Spin conditions in density-matrix bounds: NiCl₂, (4e, 5o)

The model geometry, chosen for the triplet, is linear, with these bond lengths in Å: each Ni–Cl 2.07. H is the Coulomb Hamiltonian of 4 electrons in the 5 natural orbitals of a CASSCF/cc-pVDZ solution, averaged equally over ³B₁g and ¹Ag, with 29 inner orbitals (8 ag, 3 b₂g, 3 b₃g, 7 b₁u, 4 b₂u, 4 b₃u) kept full. This finite model is defined by its integrals in double precision, and its lower bounds say nothing about the continuum.

Orbitals (D2h labels; outer means beyond the valence shells):
1 (ag), 2 (b₁g): Ni 3dδ
3 (ag): Ni 3dσ
4 (b₂u), 5 (b₃u): outer Ni f

The determinant Φ with occupations |21100⟩ and unpaired spins up lies at −2426.0111 hartree. E is H's lowest triplet eigenvalue, in millihartree (mEh) from there, and −E will be called the correlation energy. How much does each way of imposing the spin tighten the lower bound, and can the bounds order the triplet and the singlet of this H?

Energy bounds are rounded outwards (lower ones down, upper ones up). The gaps and percentages that follow come from the printed numbers, and are rounded up where marked ≤.

⟨H⟩ is linear in the one- and two-electron density matrices (the moments), so its minimum under conditions that every state obeys is a lower bound, here certified in interval arithmetic. The minimizing moments are called the optimum. With annihilators a, occupations n = a†a and their total N, ⟨B†B⟩ ≥ 0 for any linear combination B of monomials aa (D), a†a† (Q) or a†a (G). For aaa (T1) or a†aa (T2), the three-electron terms cancel in ⟨B†B + BB†⟩ ≥ 0. T2′ is ⟨B†B + CC†⟩ ≥ 0, where C is of type a†aa and B adds single annihilators to it.

Full CI (12 ³B₁g functions) gives a state Ψ with the leading weights |21100⟩ 0.9989, |10111⟩ 0.0007, |01120⟩ 0.0002, |01102⟩ 0.0002 and occupations 1.999, 0.999, 1.000, 0.001, 0.001. Ψ proves E ≤ −9.688 and is numerically exact, so a lower bound's gap to that is its own slack. The lowest singlet (¹Ag, led by |22000⟩ 0.817, |20200⟩ 0.094) is at most 47.536 and the lowest quintet (⁵B₂u, led by |11101⟩ 1.00) is at most 4113.8.

With only ⟨X(N − 4)⟩ = 0, for X = 1 or a†a, every spin is admitted. ⟨X(S_z − 1)⟩ = 0 admits every S ≥ 1. ⟨S²⟩ = 2 on spin-averaged moments admits mixtures, such as 2/3 singlet and 1/3 quintet (2/3×0 + 1/3×6 = 2). Those trial states give 2/3×47.536 + 1/3×4113.8 ≈ 1403.0, which is above E, so this mixture does no harm. One can also fix ⟨S²⟩ together with any S_z of the triplet. In the top component, S_z = 1, which is Ψ's and has 3 ↑ and 1 ↓ electrons, ⟨S₋S₊⟩ = 2 − 1×2 = 0, so ⟨XS₊⟩ = 0 as well.

Lower bounds on E, with gaps over the correlation energy:
imposed | moments | DQG | DQG+T1 | DQG+T1+T2′ | seconds | ⟨S²⟩ at DQG
no spin | 64 | −13.39 (38%) | −13.10 (35%) | −9.732 (0.45%) | 0.05/0.08/0.2 | 2.00
S², averaged | 64 | −13.39 (38%) | −11.398 (18%) | −9.710 (0.23%) | 0.06/0.08/0.2 | 2.00
S_z = 1 alone | 141 | −9.698 (0.10%) | −9.689 (≤ 0.011%) | −9.689 (≤ 0.011%) | 0.1/0.2/0.5 | 2.00
S², S_z = 0 | 141 | −12.70 (31%) | −10.797 (11%) | −9.697 (0.093%) | 0.2/0.2/0.6 | 2.00
S², S_z = 1, S₊ | 141 | −9.697 (0.093%) | −9.689 (≤ 0.011%) | −9.689 (≤ 0.011%) | 0.1/0.2/0.5 | 2.00

The top component closes 99.8% of the averaged DQG gap.

With averaged moments, the DQG optimum violates T1, for example on orbitals 3 [Ni 3dσ] and 4 [outer Ni f]. For B = a₄↑a₃↓a₃↑ (braces are anticommutators), {B†, B} = n₃↑n₃↓n₄↑ + (1−n₃↑)(1−n₃↓)(1−n₄↑) = 1 − n₃↑ − n₃↓ − n₄↑ + n₃↑n₃↓ + n₃↑n₄↑ + n₃↓n₄↑ has the rounded mean 0.0000 in the averaged Ψ, but −0.0006 in that optimum.

With averaged moments, the DQG optimum violates T2, for example on orbitals 1 [Ni 3dδ] and 4 [outer Ni f]. For B = a†₄↓a₄↑a₁↑, {B†, B} = n₁↑n₄↑(1−n₄↓) + (1−n₁↑)(1−n₄↑)n₄↓ = n₄↓ + n₁↑n₄↑ − n₁↑n₄↓ − n₄↑n₄↓ has the mean 0.0001 in the averaged Ψ, but −0.0003 in that optimum.

The singlet is bounded with averaged moments and ⟨S²⟩ = 0. With the top component's bounds and the two trial energies, that encloses its height above the triplet.
conditions | singlet ≥ | at least | at most
DQG | 46.724 | 46.724 − (−9.688) = 56.412 | 47.536 − (−9.697) = 57.233
DQG+T1 | 46.818 | 46.818 − (−9.688) = 56.506 | 47.536 − (−9.689) = 57.225
DQG+T1+T2′ | 47.522 | 47.522 − (−9.688) = 57.210 | 47.536 − (−9.689) = 57.225
DQG proves that the triplet is the lower of the two in these orbitals, and the last rung pins the splitting to a width of 0.015, or 0.026% of the trial energies' difference.